Sharing the field among bonds: the XYZ model in a field on a bow tie

Each site has a spin ½ with Pauli matrices X, Y, Z, and a string is a product of these. Enclose the lowest eigenvalue E₀ of
  (a) H = −5X₁X₂ − 2Y₁Y₂ − 3X₁X₃ + Y₁Y₃ + Z₁Z₃ − 3X₂X₃ + Y₂Y₃ + Z₂Z₃ − 3X₃X₄ + Y₃Y₄ + Z₃Z₄ − 3X₃X₅ + Y₃Y₅ + Z₃Z₅ − 4X₄X₅ + Y₄Y₅ − 3Z₁ − 3Z₂ − 3Z₃ − 6Z₄ − 6Z₅
  (b) H = −3X₁X₂ − 3X₁X₃ + Y₁Y₃ − 3X₂X₃ + Y₂Y₃ − 3X₃X₄ + Y₃Y₄ − 3X₃X₅ + Y₃Y₅ − 3X₄X₅ − 8Z₁ − 8Z₂ − 8Z₃ − 8Z₄ − 8Z₅
  (c) H = −9X₁X₂ − 4Y₁Y₂ − 9X₁X₃ − 4Y₁Y₃ − 9X₂X₃ − 4Y₂Y₃ − 9X₃X₄ − 4Y₃Y₄ − 9X₃X₅ − 4Y₃Y₅ − 9X₄X₅ − 4Y₄Y₅ − 12Z₁ − 12Z₂ − 24Z₃ − 12Z₄ − 12Z₅

Bounds are rounded outwards (lower ones down, upper ones up). Percentages come from the rounded numbers as printed.

(a) Giving each term its own lowest eigenvalue, E₀ ≥ −53. On one bond, ZZ = q = ±1 is conserved, so YY = −qXX and the second Z is q times the first. That leaves two anticommuting strings, so xXX + yYY + zZZ with fields −b and −b′ has the lowest level qz − √((x − qy)² + (b + qb′)²), listed below for q = 1 and then −1. Each site's field may be divided among its bonds so as to raise the total. Split H into the left sides of
  −5X₁X₂ − 2Y₁Y₂ − 3Z₁ − 3Z₂ ≥ min(−√(3² + 6²), −√(7² + 0²)) = −7
  −3X₁X₃ + Y₁Y₃ + Z₁Z₃ − Z₃ ≥ min(1 − √(4² + 1²), −1 − √(2² + 1²)) = −1 − √5
  −3X₂X₃ + Y₂Y₃ + Z₂Z₃ − Z₃ ≥ −1 − √5
  −3X₃X₄ + Y₃Y₄ + Z₃Z₄ − (1/2)Z₃ − (7/2)Z₄ ≥ min(1 − √(4² + 4²), −1 − √(2² + 3²)) = 1 − 4√2
  −3X₃X₅ + Y₃Y₅ + Z₃Z₅ − (1/2)Z₃ − (7/2)Z₅ ≥ 1 − 4√2
  −4X₄X₅ + Y₄Y₅ − (5/2)Z₄ − (5/2)Z₅ ≥ min(−√(5² + 5²), −√(3² + 0²)) = −5√2
So E₀ ≥ −7 − 13√2 − 2√5 ≥ −29.8570.

For an upper bound, take these blocks side by side (unnormalized, with Z = 1 on ↑):
  2|↑↑⟩ + 2|↑↓⟩ + 2|↓↑⟩ + |↓↓⟩ on sites 1 and 2, with ⟨X₁⟩ = ⟨X₂⟩ = ⟨X₁X₂⟩ = 12/13, ⟨Y₁⟩ = ⟨Y₂⟩ = 0, ⟨Z₁⟩ = ⟨Z₂⟩ = 3/13, ⟨Y₁Y₂⟩ = 4/13
  |↑⟩ + |↓⟩ on site 3, with ⟨X₃⟩ = 1, ⟨Y₃⟩ = ⟨Z₃⟩ = 0
  4|↑↑⟩ + |↑↓⟩ + |↓↑⟩ + |↓↓⟩ on sites 4 and 5, with ⟨X₄⟩ = ⟨X₅⟩ = ⟨X₄X₅⟩ = 10/19, ⟨Y₄⟩ = ⟨Y₅⟩ = 0, ⟨Z₄⟩ = ⟨Z₅⟩ = 15/19, ⟨Y₄Y₅⟩ = −6/19
A term's mean is the product of its parts' means in the blocks. This gives ⟨H⟩ = −5·(12/13) − 2·(4/13) − 3·(12/13) − 3·(12/13) − 3·(10/19) − 3·(10/19) − 4·(10/19) − 6/19 − 3·(3/13) − 3·(3/13) − 6·(15/19) − 6·(15/19) = −6720/247 ≤ −27.2064.

Hence −29.8570 ≤ E₀ ≤ −27.2064, a gap of 9.7% of the trial energy's depth below the spectrum's mean (at 0). Numerically (uncertified) E₀ ≈ −27.4974, so the lower bound has 89% of the slack.

(b) Term by term, E₀ ≥ −62. Split H into the left sides of
  −3X₁X₂ − (5/2)Z₁ − 3Z₂ ≥ min(−√(3² + (11/2)²), −√(3² + (1/2)²)) = −√157/2
  −3X₁X₃ + Y₁Y₃ − (11/2)Z₁ − 2Z₃ ≥ min(−√(4² + (15/2)²), −√(2² + (7/2)²)) = −17/2
  −3X₂X₃ + Y₂Y₃ − 5Z₂ − 2Z₃ ≥ min(−√(4² + 7²), −√(2² + 3²)) = −√65
  −3X₃X₄ + Y₃Y₄ − 2Z₃ − (11/2)Z₄ ≥ −17/2
  −3X₃X₅ + Y₃Y₅ − 2Z₃ − 5Z₅ ≥ −√65
  −3X₄X₅ − (5/2)Z₄ − 3Z₅ ≥ −√157/2
So E₀ ≥ −17 − 2√65 − √157 ≥ −45.6545.

For an upper bound, start from the state with Z₁ = Z₂ = Z₃ = Z₄ = Z₅ = 1. With c = cos θ and s = sin θ, U = exp(iθG/2) has U†PU = cP + i·sPG if P anticommutes with G. Apply U in turn for
  G = Y₃X₅, c₁ = 24/25, s₁ = −7/25
  G = X₃Y₄, c₂ = 24/25, s₂ = −7/25
  G = Y₁X₃, c₃ = 24/25, s₃ = −7/25
  G = Y₂X₃, c₄ = 24/25, s₄ = −7/25
Only products of the fixed strings have nonzero means in the starting state, so ⟨X₁X₂⟩ = s₃s₄ = 49/625, ⟨X₁X₃⟩ = −s₃ = 7/25, ⟨Y₁Y₃⟩ = c₁c₂s₃c₄ = −96768/390625, ⟨X₂X₃⟩ = −s₄ = 7/25, ⟨Y₂Y₃⟩ = c₁c₂c₃s₄ = −96768/390625, ⟨X₃X₄⟩ = −s₂ = 7/25, ⟨Y₃Y₄⟩ = c₁s₂c₃c₄ = −96768/390625, ⟨X₃X₅⟩ = −s₁ = 7/25, ⟨Y₃Y₅⟩ = s₁c₂c₃c₄ = −96768/390625, ⟨X₄X₅⟩ = s₁s₂ = 49/625, ⟨Z₁⟩ = c₃ = 24/25, ⟨Z₂⟩ = c₄ = 24/25, ⟨Z₃⟩ = c₁c₂c₃c₄ = 331776/390625, ⟨Z₄⟩ = c₂ = 24/25, ⟨Z₅⟩ = c₁ = 24/25. This gives ⟨H⟩ = −3·(49/625) − 3·(7/25) − 96768/390625 − 3·(7/25) − 96768/390625 − 3·(7/25) − 96768/390625 − 3·(7/25) − 96768/390625 − 3·(49/625) − 8·(24/25) − 8·(24/25) − 8·(331776/390625) − 8·(24/25) − 8·(24/25) ≤ −42.3360.

Hence −45.6545 ≤ E₀ ≤ −42.3360, a gap of 7.8% of the trial energy's depth below the spectrum's mean (at 0). Numerically E₀ ≈ −42.8297, so the lower bound has 85% of the slack.

(c) Term by term, E₀ ≥ −150. Split H into the left sides of
  −9X₁X₂ − 4Y₁Y₂ − 6Z₁ − 6Z₂ ≥ min(−√(5² + 12²), −√(13² + 0²)) = −13
  −9X₁X₃ − 4Y₁Y₃ − 6Z₁ − 6Z₃ ≥ −13
  −9X₂X₃ − 4Y₂Y₃ − 6Z₂ − 6Z₃ ≥ −13
  −9X₃X₄ − 4Y₃Y₄ − 6Z₃ − 6Z₄ ≥ −13
  −9X₃X₅ − 4Y₃Y₅ − 6Z₃ − 6Z₅ ≥ −13
  −9X₄X₅ − 4Y₄Y₅ − 6Z₄ − 6Z₅ ≥ −13
So E₀ ≥ −78.

Both values of q tie on every bond, as these fields are tuned to make a product state exact. With ⟨Z⟩ = 2/3 and ⟨X⟩ = √5/3 on every site, ⟨H⟩ = −54·(5/9) − 72·(2/3) = −78. The bounds meet, so E₀ = −78.